Bounds on the addition energy of a 12-site piece of the triangular lattice in the extended Hubbard model

The sites, with one orbital each, lie on a triangular grid:

     1   2   3   4
   5       6       7
 8   9  10      11  12

The 15 nearest-neighbour bonds are 1–2–3–4, 8–9–10, 11–12, 1–5, 2–6, 3–6, 4–7, 5–8, 5–9, 6–10, 7–11 and 7–12. The Hamiltonian is H = −t Σ hᵢⱼ + U Σ nᵢ↑nᵢ↓ + V Σ (nᵢ − 1)(nⱼ − 1), where hᵢⱼ = Σσ (c†ᵢσ cⱼσ + h.c.) hops along a bond. Here t = 1, U = 4 and V = 2 on the bonds, so energies are in units of t.

E(N) is the lowest energy of this finite lattice model with N electrons and any spin. We bound Δ = E(7) + E(5) − 2E(6).

Bounds are rounded outwards (lower ones down, upper ones up). Differences and percentages come from the printed numbers.

The one-electron levels are −2.628, −2.241, −2, −1, −0.646, 0.194, 1 (three times), 1.434, 1.887 and 2, so six free electrons close a shell below a gap of 1.000. Site by site, the frontier orbitals are (0, 0.33, 0.33, 0, −0.33, 0.33, −0.33, −0.33, −0.33, 0, −0.33, −0.33) at −2 and (0.58, 0.29, 0, 0, 0.29, −0.29, 0, 0, −0.29, −0.58, 0, 0) at −1. The interaction alone is least for occupations such as 101001101000, 101011101000 and 101011201000, with 5, 6 and 7 electrons.

energy | N = 5 | N = 6 | N = 7 | second difference
free electrons | −11.738 | −13.738 | −14.738 | 1.000
least interaction energy | 4 | 2 | 0 | 0
best determinant found (upper bounds) | −3.857 | −8.169 | −10.668 | 1.813
Lanczos vector (upper bounds) | −4.232 | −8.670 | −11.342 | 1.766

The Lanczos vectors have spins 1/2, 0 and 1/2. To prove Δ > 0, lower bounds on E(5) and E(7) must add up to more than 2×(−8.670) = −17.340. For each N we minimize ⟨H⟩ over moments for which ⟨A†B⟩ is a positive semidefinite matrix and ⟨A†(Σnᵢ − N)⟩ = 0, averaging over the four permutations of the sites that preserve H, and verify the dual solution in interval arithmetic. For N = 5 and 7 every multiplet has a member with total Sᶻ = ½, so that is fixed too. At odd N, operators that lead to an impossible sector are set to annihilate the state. Rung 0 draws A and B from 1, cᵢσ, nᵢ, nᵢ↑nᵢ↓, cᵢ↑cᵢ↓ and the spins Sᵢ, and each later rung adds a family, all together with adjoints, spin-rotated images and i ↔ j.

rung | added | most moments | seconds | E(5) ≥ | E(6) ≥ | E(7) ≥ | Δ ≥ | Δ ≤
0 | – | 467 | 0.4 | −7.548 | −12.124 | −15.104 | −5.312 | 8.674
1 | nᵢ↓cᵢ↑ on the 12 sites | 669 | 0.6 | −7.346 | −11.894 | −14.857 | −4.863 | 8.214
2 | c†ᵢσ cⱼσ′ and cᵢσ cⱼσ′ on the 15 bonds | 2059 | 14 | −4.704 | −9.189 | −11.978 | 0.658 | 2.804
3 | Sᶻᵢcⱼ↑ + S⁻ᵢcⱼ↓ on the 15 bonds | 2870 | 27 | −4.635 | −9.091 | −11.884 | 0.821 | 2.608
4 | nᵢcⱼ↑ on the 15 bonds | 4229 | 55 | −4.364 | −8.814 | −11.652 | 1.324 | 2.054

Rung 2 is the first to prove Δ > 0. By the last, six electrons are favoured over both 5 and 7 for every chemical potential between −8.670 + 4.364 = −4.306 and −11.652 + 8.670 = −2.982. From rung 4 on, the interaction provably widens the free gap of 1.000. The last brackets on the three energies are 0.132, 0.144 and 0.310 wide, which makes that on Δ 0.730 wide, or 41% of the trial states' |Δ|.

Rung 3 gives these bounds when it is told less about the sector.

rung 3 with | E(5) ≥ | E(6) ≥ | E(7) ≥ | Δ ≥ | Δ ≤
no condition on Sᶻ | −4.708 | −9.091 | −12.019 | 0.613 | 2.608
only ⟨Σnᵢ⟩ = N | −4.708 | −9.092 | −12.020 | 0.612 | 2.610

These are some of the last rung's uncertified moments, with the symmetry-averaged trial states' in brackets.

moment | N = 5 | N = 6 | N = 7
⟨n₁⟩ | 0.159 (0.121) | 0.165 (0.120) | 0.452 (0.458)
⟨n₂⟩ | 0.586 (0.603) | 0.634 (0.647) | 0.651 (0.644)
⟨n₃⟩ | 0.625 (0.647) | 0.601 (0.605) | 0.735 (0.755)
⟨n₄⟩ | 0.132 (0.104) | 0.208 (0.186) | 0.250 (0.179)
⟨n₅⟩ | 0.740 (0.775) | 0.763 (0.782) | 0.790 (0.802)
⟨n₇⟩ | 0.672 (0.661) | 1.003 (1.029) | 1.001 (1.037)
⟨n₈⟩ | 0.253 (0.271) | 0.272 (0.277) | 0.365 (0.380)
Σ⟨nᵢ↑nᵢ↓⟩ | 0.349 (0.389) | 0.618 (0.670) | 0.770 (0.831)

Around other electron numbers, rung 2 gives:

N | E(N) ≥ | E(N) ≤ | Δ ≥ | trial Δ | Δ ≤
2 | 13.794 | 13.949 | – | – | –
3 | 6.564 | 6.780 | 0.632 | 1.296 | 1.728
4 | 0.398 | 0.907 | 0.046 | 0.734 | 1.752
5 | −4.704 | −4.232 | −0.327 | 0.701 | 1.645
6 | −9.189 | −8.670 | 0.658 | 1.766 | 2.804
7 | −11.978 | −11.342 | −0.450 | 1.136 | 2.408
8 | −13.945 | −12.878 | −0.922 | 0.610 | 2.744
9 | −14.700 | −13.804 | −1.182 | 0.847 | 2.639
10 | −14.845 | −13.883 | – | – | –